The one-dimensional exponential model of H₅³⁺

Two electrons on a continuous line repel by w(r) = exp(−r/2), in atomic units. Fixed nuclei of charges 1, 1, 1, 1 and 1 at x = −8, −4, 0, 4 and 8 attract each with v(x) = −exp(−|x + 8|/2) − exp(−|x + 4|/2) − exp(−|x|/2) − exp(−|x − 4|/2) − exp(−|x − 8|/2). E is the lowest singlet, and E′ the second singlet. Nuclear repulsion is not included.

Bounds, including those on v, orbital energies and Onsager's cost, are rounded outwards (lower ones down, upper ones up). Gaps come from the printed numbers.

Cutting the line at ±15 with Neumann conditions can only lower E, and v ≥ −0.035 outside. With one or two electrons out there, their repulsion dropped and the rest bounded as below, the energy is at least −0.985 − 0.035 = −1.020 or −2 × 0.035 = −0.070. So a lower bound for |x| < 15 holds on the whole line, up to −1.020.

At the nuclei, v(0) = −exp(−4) − exp(−2) − 1 − exp(−2) − exp(−4) = −1.307, v(4) = −exp(−6) − exp(−4) − exp(−2) − 1 − exp(−2) = −1.291 and v(8) = −exp(−8) − exp(−6) − exp(−4) − exp(−2) − 1 = −1.156. Inside the cuts, orbitals 1 to 5 have energies of at least −0.9843, −0.9276, −0.8583, −0.7529, −0.7212. Dropping w gives E ≥ −2 × 0.9843 = −1.9686.

Onsager: w is positive definite, so the two electrons with countercharges 0.2, 0.4, 0.4, 0.4 and 0.2 at −8, −4, 0, 4 and 8 have energy ≥ 0, self-terms included. In place of their repulsion, v becomes −0.8 exp(−|x + 8|/2) − 0.6 exp(−|x + 4|/2) − 0.6 exp(−|x|/2) − 0.6 exp(−|x − 4|/2) − 0.8 exp(−|x − 8|/2), at a cost of ½(2 + 0.2² + 0.4² + 0.4² + 0.4² + 0.2²)w(0) + 0.48w(4) + 0.32w(8) + 0.16w(12) + 0.04w(16) ≤ 1.352. The new levels inside the cuts give E ≥ −2 × 0.617 − 1.352 = −2.586, worse than dropping w.

A preliminary trial state gives E ≤ −1.85. Bazley's inequality w ≥ P[P(w + c)⁻¹P]⁻¹P − c holds for any projection P and shift c > 0. If P keeps the orbital products with energy under the cutoff −1.85 + c, all others stay at or above −1.85, and a finite matrix gives the bound. For the orbitals (1,1) alone, ⟨w⟩ ≈ 0.331 would become 1/4.989 − 0.05 ≈ 0.150 at c = 0.05. The cutoff −1.8 keeps (1,1), (1,2), (1,3) and (2,2), where 1/(w + 0.05) ≈ [[4.989, 0, −2.768, −3.044], [0, 4.275, 0, 0], [−2.768, 0, 6.765, 4.488], [−3.044, 0, 4.488, 8.635]]. From unrounded entries and orbital energies, H becomes [[−1.741, 0, 0.074, 0.059], [0, −1.728, 0, 0], [0.074, 0, −1.647, −0.101], [0.059, 0, −0.101, −1.716]], which gives −1.860. The final trial state's main configurations in the first eight orbitals have these uncertified weights.
orbitals | energy | in that matrix's lowest state | in the final trial state
(1,1) | −2 × 0.9843 = −1.9686 | 0.3782 | 0.3945
(2,2) | −2 × 0.9276 = −1.8552 | 0.3682 | 0.3625
(1,3) | −0.9843 − 0.8583 = −1.8426 | 0.2536 | 0.2396
(3,3) | −2 × 0.8583 = −1.7166 | left out | 0.0014
(1,5) | −0.9843 − 0.7212 = −1.7055 | left out | 0.0011
(3,5) | −0.8583 − 0.7212 = −1.5795 | left out | 0.0004
all others | – | under 0.0005 | 0.0005

Rayleigh–Ritz with walls at ±15 gives upper bounds, and gaps are relative to w's effect, 0.110.
c | cutoff | Neumann states | lower | upper | gap | time
0.05 | −1.8 | 4 | −1.8600 | −1.8575 | 2.3% | 60 ms
0.3 | −1.55 | 12 | −1.85908 | −1.85875 | 0.30% | 60 ms
1 | −0.85 | 44 | −1.858952 | −1.858940 | 0.011% | 60 ms
At the fixed cutoff −1.55, c = 0.015 gives −1.85985, c = 0.15 gives −1.85923, c = 0.3 gives −1.85908 and c = 0.33 gives only the omitted states' −1.55 − 0.33 = −1.88. Altogether −1.858952 ≤ E ≤ −1.858940.

The same method encloses the other state.
state | bound without w (inside the cuts) | main orbitals and weight | lower | upper | minus E
second singlet | −1.9119 | (1,2), 42% | −1.7628214 | −1.7628149 | [0.0961186, 0.0961371]

Moving the five nuclei gives:
spacings | nuclear repulsion | that plus E | E′ − E
3, 3, 3, 3 | 4w(3) + 3w(6) + 2w(9) + w(12) = 1.0666 | [−1.24663, −1.24662] | [0.14684, 0.14687]
3.5, 3.5, 3.5, 3.5 | 4w(3.5) + 3w(7) + 2w(10.5) + w(14) = 0.7971 | [−1.26128, −1.26127] | [0.11773, 0.11775]
4, 4, 4, 4 | 4w(4) + 3w(8) + 2w(12) + w(16) = 0.60158102 | [−1.257371, −1.257358] | [0.0961186, 0.0961371]
4.5, 4.5, 4.5, 4.5 | 4w(4.5) + 3w(9) + 2w(13.5) + w(18) = 0.4574 | [−1.24443, −1.24442] | [0.07916, 0.07918]
5.5, 5.5, 5.5, 5.5 | 4w(5.5) + 3w(11) + 2w(16.5) + w(22) = 0.2685 | [−1.21309, −1.21308] | [0.05360, 0.05362]
So along this path the total has a local minimum between (3, 3, 3, 3) and (4, 4, 4, 4).